Sturmian bounds for H₆⁵⁺ as a piece of the face-centred cubic lattice

Nuclei 1–6, each of charge 1, are fixed at (0,0,0), (0,1,1), (1,0,1), (1,2,1), (2,1,1) and (2,2,2), in units of 2/√2. An electron in ℝ³, at distances r₁, …, r₆ from them, has H = −½Δ − 1/r₁ − … − 1/r₆ in atomic units. We enclose its ground energy E.

Bounds are rounded outwards (lower ones down, upper ones up), and the ratios Mv/v up for E's lower bound and down for its upper one. Gaps and percentages of −E come from the printed bounds.

The point group C₂h makes the sites within {1,6} and {2–5} equivalent. The table gives the distances Rᵢⱼ, the potential of the other charges Zⱼ, and ⟨H⟩ (rounded up) in each nucleus's own 1s orbital. Distances, overlaps and matrices are shown rounded, but used unrounded.
site | to 1 | to 2 | to 3 | to 4 | to 5 | to 6 | Σ Zⱼ/Rᵢⱼ | 1s energy
1 | 0 | 2 | 2 | 3.46 | 3.46 | 4.90 | 1.78 | −2.22
2 | 2 | 0 | 2 | 2 | 2.83 | 3.46 | 2.14 | −2.55
Site 2 gives E ≤ −2.55, and merging all 6 units of charge gives E ≥ −18.

In the inner product of −½Δ + k²/2, k/rᵢ = Σₙ Pᵢₙ/n, where Pᵢₙ projects on the n² Sturmians of shell n about site i (hydrogen orbitals, all with exponent k). So H ≥ −k²/2 exactly when K = Σ ZᵢPᵢₙ/n is at most k (Birman–Schwinger). Past shell N, replacing 1/n by 1/(N+1) raises K and gives a lower bound on E, while replacing it by 0 gives an upper bound. As Σₙ Pᵢₙ = 1, either leaves a finite matrix.

For N = 1, K ≤ 3 + ½Σ ZᵢPᵢ₁, and that sum's nonzero eigenvalues are those of Mᵢⱼ = S(Rᵢⱼ)Zⱼ, with the overlap S(R) = (1+kR)e^(−kR). For a positive v, the top one lies between the least and greatest (Mv)ᵢ/vᵢ (Collatz–Wielandt). At k = 3.55, S(2) = 0.0067 and the rest are under 0.0005. With v = 1 the greatest ratio is 1.021. So K ≤ 3 + 1.021/2 ≤ 3.55, and E ≥ −6.30125.
For the upper bound, K ≥ Σ ZᵢPᵢ₁. At k = 1.55, S(2) = 0.185, S(2.83) = 0.067, S(3.46) = 0.030 and S(4.90) = 0.0043. Here are M, with its columns summed over equivalent sites, and a v:
M | 1,6 | 2–5 | v | Mv/v
1 | 1.004 | 0.429 | 2 | 1.647
2 | 0.214 | 1.437 | 3 | 1.579
So K reaches 1.579 ≥ 1.55, and E ≤ −1.20125.

More shells, with k tuned, give these bounds in interval arithmetic. Only functions invariant under C₂h are needed, as the ground state is positive.
N | functions | tail 6/(N+1) | lower | upper | gap/(−E) | time
1 | 2 | 3 | −6.17 | −1.23 | 166% | 50 ms
2 | 9 | 2 | −3.77 | −1.88 | 64% | 40 ms
3 | 24 | 3/2 | −3.17 | −2.44 | 25% | 40 ms
4 | 50 | 6/5 | −3.04 | −2.77 | 9.1% | 40 ms
6 | 147 | 6/7 | −2.990 | −2.944 | 1.5% | 90 ms
8 | 324 | 2/3 | −2.981 | −2.963 | 0.61% | 0.3 s
12 | 1014 | 6/13 | −2.9766 | −2.9714 | 0.17% | 2.4 s
15 | 1920 | 3/8 | −2.9757 | −2.9729 | 0.094% | 7.9 s
From N = 8 to 15 the gap falls like N^−3.0. The upper bound passes site 2's −2.55 by N = 4. An uncertified Ritz calculation in 294 Gaussians gives −2.9747.

A cut only misprices the weight beyond it. Here, uncertified, are the N = 15 trial state's weights ⟨Pᵢₙ⟩ in percent, the Gaussians' ⟨1/rᵢ⟩ = −∂E/∂Zᵢ, and the same derivative of the N = 2 lower bound.
site | n=1 | 2 | 3 | 4 | 5 | 6 | n>6 | ⟨1/rᵢ⟩ | at N=2
1 | 3.3 | 10.5 | 24.0 | 28.7 | 18.1 | 8.3 | 7.1 | 0.435 | 0.956
2 | 17.0 | 26.7 | 29.4 | 18.1 | 5.3 | 1.3 | 2.2 | 0.679 | 1.15
So ⟨−½Δ⟩ ≈ −2.975 + 2×0.435 + 4×0.679 ≈ 0.61. Cutting only some sites from 8 shells to 2 drops the lower bound from −2.981 to −3.273 for {2–5} (9.8% of −E) and −3.247 for {1,6} (8.9%).

Taking one nucleus away, with the others fixed, releases its repulsion less the rise in E:
removed | N | new E | repulsion lost | net energy released
1 | 10 | [−2.6031, −2.5964] | [1.7814, 1.7815] | [1.4021, 1.4117]
2 | 8 | [−2.453, −2.436] | [2.1422, 2.1423] | [1.602, 1.623]
Losing nucleus 2 provably releases most among these.